The hyperfine ground state of an organic radical with 13 nuclei

A spin 1/2, S₁, has H = Σ A S₁·I (model values, MHz) with 2 × ¹H (I = 1/2, A = 60), 3 × ¹H (I = 1/2, A = 50), 1 × ¹⁴N (I = 1, A = 24), 4 × ¹H (I = 1/2, A = 5), 1 × ¹H (I = 1/2, A = −10) and 2 × ¹⁴N (I = 1, A = −12). Bound the lowest energy E₀.

Bounds are rounded outwards (lower ones down, upper ones up), term by term in the sums for δ. Errors come from the printed bounds.

E₀ is at least the sum of the minima of H's parts, and for spins a ≤ b a dot product lies between −a(b+1) and ab. Nucleus by nucleus, E₀ ≥ −2×60×(1/2)×(1/2 + 1) − 3×50×(1/2)×(1/2 + 1) − 24×(1/2)×(1 + 1) − 4×5×(1/2)×(1/2 + 1) − 10×(1/2)×(1/2) − 2×12×(1/2)×1 = −256.

Call the groups' total spins S₂ to S₇. A star of bonds has no sign problem, so by Perron–Frobenius the ground state has each at its largest size, K = 2×1/2 = 1 for S₂, 3×1/2 = 3/2 for S₃, 1 for S₄, 4×1/2 = 2 for S₅, 1/2 for S₆ and 2×1 = 2 for S₇. Lieb–Mattis gives its total spin, S = |1 + 3/2 + 1 + 2 − 1/2 − 2 − 1/2| = 5/2. The collinear state gives E₀ ≤ −(1/2)×(60×1 + 50×3/2 + 24×1 + 5×2 + 10×1/2 + 12×2) = −99, and group by group E₀ ≥ −60×(1/2)×(1 + 1) − 50×(1/2)×(3/2 + 1) − 24×(1/2)×(1 + 1) − 5×(1/2)×(2 + 1) − 10×(1/2)×(1/2) − 12×(1/2)×2 = −168.5.

Slice the couplings into nested layers, each with one coupling to a sum of spins S(…):
  10 S₁·S₂ ≥ −10×(1/2)×(1 + 1) = −10
  26 S₁·S(2,3) ≥ −26×(1/2)×(5/2 + 1) = −45.5
  19 S₁·S(2,3,4) ≥ −19×(1/2)×(7/2 + 1) = −42.75
  5 S₁·S(2,3,4,5) ≥ −5×(1/2)×(11/2 + 1) = −16.25
  −10 S₁·S₆ ≥ −10×(1/2)×(1/2) = −2.5
  −12 S₁·S₇ ≥ −12×(1/2)×2 = −12
So E₀ ≥ −129.

The negative couplings give at least −14.5, and the positive ones can be treated better. For spin 1/2 and A > 0 the ground state has every group up and the central spin down, mixed with single flip-flops. Its energy is −ΣAK/2 − δ, where the secular equation reads δ = Σ A²K/(2ΣAK + 2δ − A). Here 2ΣAK = 338 and A²K = 60²×1 = 3600, 50²×3/2 = 3750, 24²×1 = 576, 5²×2 = 50. The right side falls with δ, so upper and lower bounds alternate, starting from half the largest A:
  δ ≤ 30 gives δ ≥ 3600/338 + 3750/348 + 576/374 + 50/393 ≥ 10.65 + 10.77 + 1.54 + 0.12 = 23.08
  δ ≥ 23.08 gives δ ≤ 3600/324.16 + 3750/334.16 + 576/360.16 + 50/379.16 ≤ 11.11 + 11.23 + 1.6 + 0.14 = 24.08
  δ ≤ 24.08 gives δ ≥ 3600/326.16 + 3750/336.16 + 576/362.16 + 50/381.16 ≥ 11.037 + 11.155 + 1.59 + 0.131 = 23.913
  δ ≥ 23.913 gives δ ≤ 3600/325.826 + 3750/335.826 + 576/361.826 + 50/380.826 ≤ 11.049 + 11.167 + 1.592 + 0.132 = 23.94
So E₀ ≥ −14.5 − (338/4 + 23.94) = −122.94.

From above, couple spins of sizes a and b to c (a ⊗ b → c), step by step. In a coupled state Sᵢ acts as gᵢS(X) (projection theorem), with g = 1 at first. Joining X to Y adds the energy G times the product S(X)·S(Y), where G = Σ A gᵢgⱼ over the bonds between them:
  Align S(2,3,4) to 7/2: g = 2/7 for spin 1 and 3/7 for spin 3/2.
  Align S(6,7) to 5/2: g = 1/5 for spin 1/2 and 4/5 for spin 2.
  S₁ with S(2,3,4), 1/2 ⊗ 7/2 → 3: product (12 − 0.75 − 15.75)/2 = −2.25, G = 60×(2/7) + 50×(3/7) + 24×(2/7) = 318/7, energy −1431/14; g scales by (0.75 − 2.25)/12 = −1/8 and 9/8.
  S(1,2,3,4) with S₅, 3 ⊗ 2 → 5: product (30 − 12 − 6)/2 = 6, G = 5×(−1/8) = −0.625, energy −3.75; g scales by (12 + 6)/30 = 3/5 and 2/5.
  S(1…5) with S(6,7), 5 ⊗ 5/2 → 5/2: product (8.75 − 30 − 8.75)/2 = −15, G = −10×(−3/40)×(1/5) − 12×(−3/40)×(4/5) = 0.87, energy −13.05.
So E₀ ≤ −1431/14 − 3.75 − 13.05 = −8331/70, with S = 5/2.

Diagonalizing 353 states certifies −122.06 ≤ E₀ ≤ −122.05 MHz. Measured from the upper end, and relative to the 23.05 that it gains below the collinear state, the errors are 581% for nuclei, 202% for groups, 30% for layers, 3.9% for δ and 13% for the coupled state. At total Sᶻ = 5/2, ⟨Sᶻ⟩ ≈ −0.301 for S₁, 0.724 for S₂, 1.111 for S₃, 0.795 for S₄, 1.866 for S₅, −0.341 for S₆ and −1.353 for S₇, which add up to it apart from rounding.